Temple's bound by hand for the lowest S level of charges −1, −1, +2 with masses 3, 1, 20

Particles 1, 2 and 3 have charges −1, −1, +2 and masses 3, 1, 20, and move in continuous space. With ħ = 1,
H = p₁²/6 + p₂²/2 + p₃²/40 − 2/r₁ − 2/r₂ + 1/r₁₂,
where r₁ and r₂ are measured from particle 3 and p₃ = −p₁ − p₂.
The S sector has L = 0 and even parity. Its continuum starts at E∞ = −5.21739130…, the 1s energy of the pair (1, 3), whose reduced mass is about 2.609. Enclose its lowest level E₁ with a single exponential, relative to the binding energy B = E∞ − E₁.

Bounds are rounded outwards (lower ones down, upper ones up). Gaps and the final percentages come from the printed numbers.

Removing the recoil. Particle 3's kinetic energy and a share of particle 1's attraction form a hydrogenic problem, so p₃²/40 − 0.261/r₁ ≥ −20 × 0.261²/2. That leaves an atom with a fixed centre:
H ≥ H′ = p₁²/6 + p₂²/2 − 1.739/r₁ − 2/r₂ + 1/r₁₂ − 0.68121

The next level. Removing the positive term 1/r₁₂ lowers the first levels to −7.21739… (1s1s), −5.71739… (1s2s), −5.43961… (1s3s) and −5.34239… (1s4s). On 1s1s, 1s2s and 1s3s, r₁₂ has the matrix D ≈ [0.81580, −0.26661, −0.11527; −0.26661, 3.0175, −0.92075; −0.11527, −0.92075, 6.7579], and by Cauchy–Schwarz 1/r₁₂ is at least the operator that is D⁻¹ on them and 0 elsewhere (Bazley's projection). Adding D⁻¹ to their energies gives [−5.94557, 0.12415, 0.03861; 0.12415, −5.35950, 0.05088; 0.03861, 0.05088, −5.28404], with eigenvalues −5.9719, −5.3716 and −5.2456. 1s4s and the higher states stay put, so, rounding down, E₂ ≥ −5.372. With no level in between, (H − E₁)(H + 5.372) ≥ 0, which is Temple's E₁ ≥ ⟨H⟩ − σ²/(−5.372 − ⟨H⟩) for a state with ⟨H⟩ < −5.372 and variance σ².

An uncorrelated function. Take φ = exp(−5.22r₁ − 0.3r₂), with θᵢ the angle at particle i:
Hφ/φ = −5.26986 + 0.001/r₁ − 1.685/r₂ + 1/r₁₂ − 0.0783 cos θ₃.
Here ⟨1/r₁⟩ = 5.22, ⟨1/r₂⟩ = 0.3, ⟨1/r₁₂⟩ ≈ 0.29828 and ⟨cos θ₃⟩ = 0, so ⟨H⟩ ≈ −5.26986 + 0.00522 − 0.50550 + 0.29828 = −5.47186, which rounds up to −5.4718. Also ⟨1/r₁₂²⟩ ≈ 0.17493, ⟨1/r₁²⟩ = 54.4968, ⟨1/(r₁r₁₂)⟩ ≈ 1.5614, ⟨1/r₂²⟩ = 0.18, ⟨1/(r₂r₁₂)⟩ ≈ 0.16559, ⟨cos² θ₃⟩ = 1/3 and ⟨cos θ₃/r₁₂⟩ ≈ 0.014580. The covariances of 1/r₁, 1/r₂, 1/r₁₂ and cos θ₃ are
[27.2, 0, 0.00438, 0; 0, 0.0900, 0.0761, 0; 0.00438, 0.0761, 0.0860, 0.0146; 0, 0, 0.0146, 0.333].
Weighted by the coefficients in Hφ/φ, the diagonal gives 0.00003 + 0.2555 + 0.0860 + 0.0020 and the cross terms −0.2587, so σ² ≈ 0.0848. Subtracting 0.0848/0.0998 gives −6.322 ≤ E₁ ≤ −5.4718.

For scale, a separate calculation with 126 Hylleraas terms gives −5.75903 ≤ E₁ ≤ −5.75879, whose upper end gives B ≈ 0.541. These are several choices of exp(−αr₁ − βr₂ + γr₁₂), some tuned on a coarse grid:
choice | α, β, γ | E₁ ≤ | σ² | E₁ ≥ | gap/B
hydrogenic | 5.2173…, 1.9047…, 0 | −5.4534 | 1.986 | −29.9 | 45
tuned for ⟨H⟩ at γ = 0 | 5.12, 1.1, 0 | −5.743 | 0.616 | −7.404 | 3.1
tuned for Temple at γ = 0 | 5.22, 0.3, 0 | −5.4718 | 0.0848 | −6.322 | 1.6
tuned for ⟨H⟩ | 5.22, 1.2, 0.1 | −5.7457 | 0.4489 | −6.947 | 2.2
tuned for Temple | 5.22, 0.3, 0 | −5.4718 | 0.0848 | −6.322 | 1.6
exact cusps | 5.2173…, 1.9047…, 0.75 | −5.642 | 0.966 | −9.22 | 6.6

One more term, ψ = (1 + t f) exp(−5.22r₁ − 0.3r₂), with t chosen for the lower bound:
f | t | E₁ ≤ | σ² | E₁ ≥ | gap/B
r₁₂² | −0.0024 | −5.48844 | 0.09436 | −6.299 | 1.5
The table leaves out f = r₁₂, r₁r₂ cos θ₃, (r₁ − r₂)², r₁r₂, r₁, r₂, r₂² and (r₁₂ − r₂), each of which removes under 3% of the lower bound's error. For f = r₁₂², in Lehmann's form, E₁ ≥ −5.372 + ‖(H + 5.372)ψ‖²/⟨ψ|H + 5.372|ψ⟩ ≈ −5.372 − (0.09478 + 1.519t + 207.7t²)/(0.09986 − 0.3910t − 204.8t²), which at t = −0.0024 is at least −6.299.

Measured from −5.75879, that function's upper bound is 50% of B higher and its lower bound 99.9% lower, against 270% without repulsion. Bazley's small matrix itself gives E₁ ≥ −5.972, which is 39% lower, and so beats every Temple bound from these one- and two-term functions.